7 repelling beads joined by 11 springs

Classical beads a to g move in a plane. Each of the springs ab, ad, af, bc, bf, cd, ce, cf, cg, de, df has the energy r²/2, and each of the 21 pairs of beads adds −ln r, r being their distance. Springs can cross. Enclose the lowest energy E₀.

Bounds are rounded outwards (lower ones down, upper ones up), the best c down, and energies in other dimensions up. Unless stated otherwise, gaps come from the printed bounds, and shares of the gap are rounded so that they add up.

For any w > 0, −ln r ≥ m(w) − wr²/2 with m = (1 + ln w)/2, and equality at w = 1/r². Giving each pair a weight w leaves Σ m(w) plus a quadratic form in the positions, with the matrix Ω = L − L(w), where L is the springs' graph Laplacian and L(w) that of the weights. So Ω ⪰ 0 proves E₀ ≥ Σ m(w).

Equal weights. The degrees are 3, 3, 5, 4, 2, 4, 1, and det(λ − L) = λ(λ⁶ − 22λ⁵ + 191λ⁴ − 828λ³ + 1860λ² − 2008λ + 798). Its lowest nonzero root, 0.9395, must cover the eigenvalue 7w of L(w), so w = 0.1342 (rounded down) and E₀ ≥ −10.59.

Paths. There are 11, 9, 1 pairs at graph distances D = 1, 2, 3. Try w = c/D². By Cauchy–Schwarz a pair's r² is at most D times the sum of r² along a shortest path, so it loads each spring there by c/D, shared equally among such paths. The eight heaviest loads, divided by c, are
cg: 1 + 4/2 + 1/3 = 3.3333
bc: 1 + (8/3)/2 + (1/3)/3 = 2.4444
ce: 1 + (5/2)/2 = 2.25
cf: 1 + (11/6)/2 + (1/3)/3 = 2.0278
ad cd: 1 + (5/3)/2 + (1/3)/3 = 1.9444
de: 1 + (3/2)/2 = 1.75
ab: 1 + (2/3)/2 + (1/3)/3 = 1.4444
df: 1 + (5/6)/2 = 1.4167
Loads up to 1 keep Ω ⪰ 0, so c ≈ 0.3000. The unrounded c gives m ≈ −0.1020, −0.7951, −1.2006 and E₀ ≥ −9.48. Testing Ω directly allows c = 0.4141, for −6.10.

Free weights. E is convex in the Gram matrix of the beads, so its minimum in 6 dimensions is easy to find, and its unrounded distances give the best w, here rounded down.
pairs | D | r | w | m | r in 2D
ab | 1 | 1.243 | 0.646 | 0.2815 | 1.27
ad | 1 | 1.509 | 0.439 | 0.0884 | 1.54
af | 1 | 1.005 | 0.99 | 0.4950 | 0.97
bc | 1 | 1.700 | 0.346 | −0.0307 | 1.74
bf | 1 | 0.940 | 1.13 | 0.5611 | 0.90
cd | 1 | 1.301 | 0.59 | 0.2362 | 1.32
ce | 1 | 1.504 | 0.442 | 0.0918 | 1.51
cf | 1 | 1.332 | 0.563 | 0.2128 | 1.29
cg | 1 | 1.954 | 0.261 | −0.1716 | 1.95
de | 1 | 1.312 | 0.581 | 0.2285 | 1.31
df | 1 | 1.064 | 0.884 | 0.4384 | 1.02
ac | 2 | 2.222 | 0.202 | −0.2997 | 2.25
ae | 2 | 2.813 | 0.126 | −0.5357 | 2.85
bd | 2 | 1.850 | 0.292 | −0.1155 | 1.91
be | 2 | 2.896 | 0.119 | −0.5643 | 2.96
bg | 2 | 3.246 | 0.0949 | −0.6775 | 3.27
dg | 2 | 3.207 | 0.0972 | −0.6655 | 3.22
ef | 2 | 2.204 | 0.205 | −0.2924 | 2.16
eg | 2 | 2.753 | 0.131 | −0.5163 | 2.75
fg | 2 | 3.185 | 0.0986 | −0.6583 | 3.16
ag | 3 | 4.106 | 0.0593 | −0.9126 | 4.13
Ω has the diagonal 0.538, 0.372, 2.596, 1.117, 0.396, 0.129, 0.258, and exact elimination finds only the positive pivots 0.538, 0.139, 0.568, 0.07, 0.003, 0.002. So E₀ ≥ −2.807. Weights of 14 digits (<0.01 s) give −2.790, and with the best of 150 descents in 2D,
−2.790 ≤ E₀ ≤ −2.779.

Relative to the spring energy, which the virial theorem fixes at 10.5, the gap is 74% with equal weights, 64% with paths, 32% with the best c and 0.10% with free weights. The relaxed optimum spans 3 dimensions (numerically), with Σx² = 10.7, 4.29, 0.121 along its principal axes. The trial has Σx² = 10.8, 4.44. Of the gap, from unrounded values, 1.4% is the quadratic form Ω, and the tangents lose 98.6%, led by the rows of bf (18.9%), df (16.5%) and af (13.0%). The best energies found in 1D (1.332) and in 3D (−2.789) obey the same bound.